Gap of a frustration-free condensate with 4 modes

N bosons with annihilators a, b, c, d have the Hamiltonian H/N, where H = 2B₁†B₁ + B₂†B₂ + 2B₃†B₃ + B₄†B₄ + B₅†B₅ + B₆†B₆ and
B₁ = 2a² − bd
B₂ = ab − ac
B₃ = 2ab − ad
B₄ = ab − c²
B₅ = ad − 2bc
B₆ = 2ad − d²
Bound the least nonzero level Δ as N → ∞.

All bounds are rounded outwards (lower ones down, upper ones up). The percentage width comes from the printed bounds.

H is a sum of positive terms hᵢⱼ, one for each pair of particles. On monomials in the creation operators it acts by differentiation, and is an integer matrix. Two particles: H = [[16,−4], [−8,2]] on a²,bd; H = [[10,−1,−4,0,−2,0], [−1,1,0,0,0,0], [−4,0,7,−2,0,−4], [0,0,−2,4,0,0], [−1,0,0,0,2,0], [0,0,−2,0,0,2]] on ab,ac,ad,bc,c²,d²; and H = 0 on any other pair. So a pair term has norm 18.

Upper bounds. A condensate φ on which every B vanishes has zero energy. Move one boson to an eigenvector of the weighted sum of ∇B∇Bᵀ/|φ|². That state is an eigenstate of H/N up to an error of order 1/√N, so each nonzero eigenvalue x is at least Δ. For example, by amplitudes a:b:c:d,
0:1:0:0 has [[10,0,0,0], [0,0,0,0], [0,0,4,0], [0,0,0,2]], x(x − 2)(x − 4)(x − 10) = 0, so Δ ≤ 2.
1:1:1:2 has [[53,−19,−6,−14], [−19,22,1,−2], [−6,1,9,−2], [−14,−2,−2,9]]/7, x(49x³ − 651x² + 1995x − 1657) = 0, so Δ ≤ 1.413.

Lower bounds. H² sums products of pair terms that coincide (≥ 0), share one particle (T) or are disjoint (R ≥ 0). If T + tR ≥ κH for n particles and some fixed t, averaging over the n-subsets of N particles gives T + tR(n − 3)/(N − 3) ≥ κH(N − 2)/(n − 2). For large N the left side is at most H², so Δ ≥ κ/(n − 2).

Lower bounds on Δ as n grows. Knabe's version uses only the n-particle gap ε and the pair term's norm, and the other columns are κ/(n − 2):
n | largest matrix | gap ε of H ≥ | Knabe (ε − 18)/(n − 2) | t = 0 | t = 1 | t = 100 | seconds
3 | 19 | 0.6185 | none | fails (≈ −13) | fails (≈ −13) | fails (≈ −13) | 0.01
4 | 34 | 1.966 | none | fails (≈ −7.4) | fails (≈ −5.9) | fails (≈ −1.2) | 0.02
5 | 55 | 3.823 | none | fails (≈ −5.1) | fails (≈ −3.4) | 0.976 | 0.04
7 | 119 | 7.089 | none | fails (≈ −3.0) | fails (≈ −1.4) | 1.382 | 0.06
10 | 285 | 11.48 | none | fails (≈ −1.5) | fails (≈ −0.14) | 1.400 | 0.2

So 1.400 ≤ Δ ≤ 1.413, a width of 0.92% of the upper bound. A worst state (uncertified) at n = 10, t = 100 has mean composition 13:13:21:53%, against 14.3:14.3:14.3:57.1% for the best condensate above.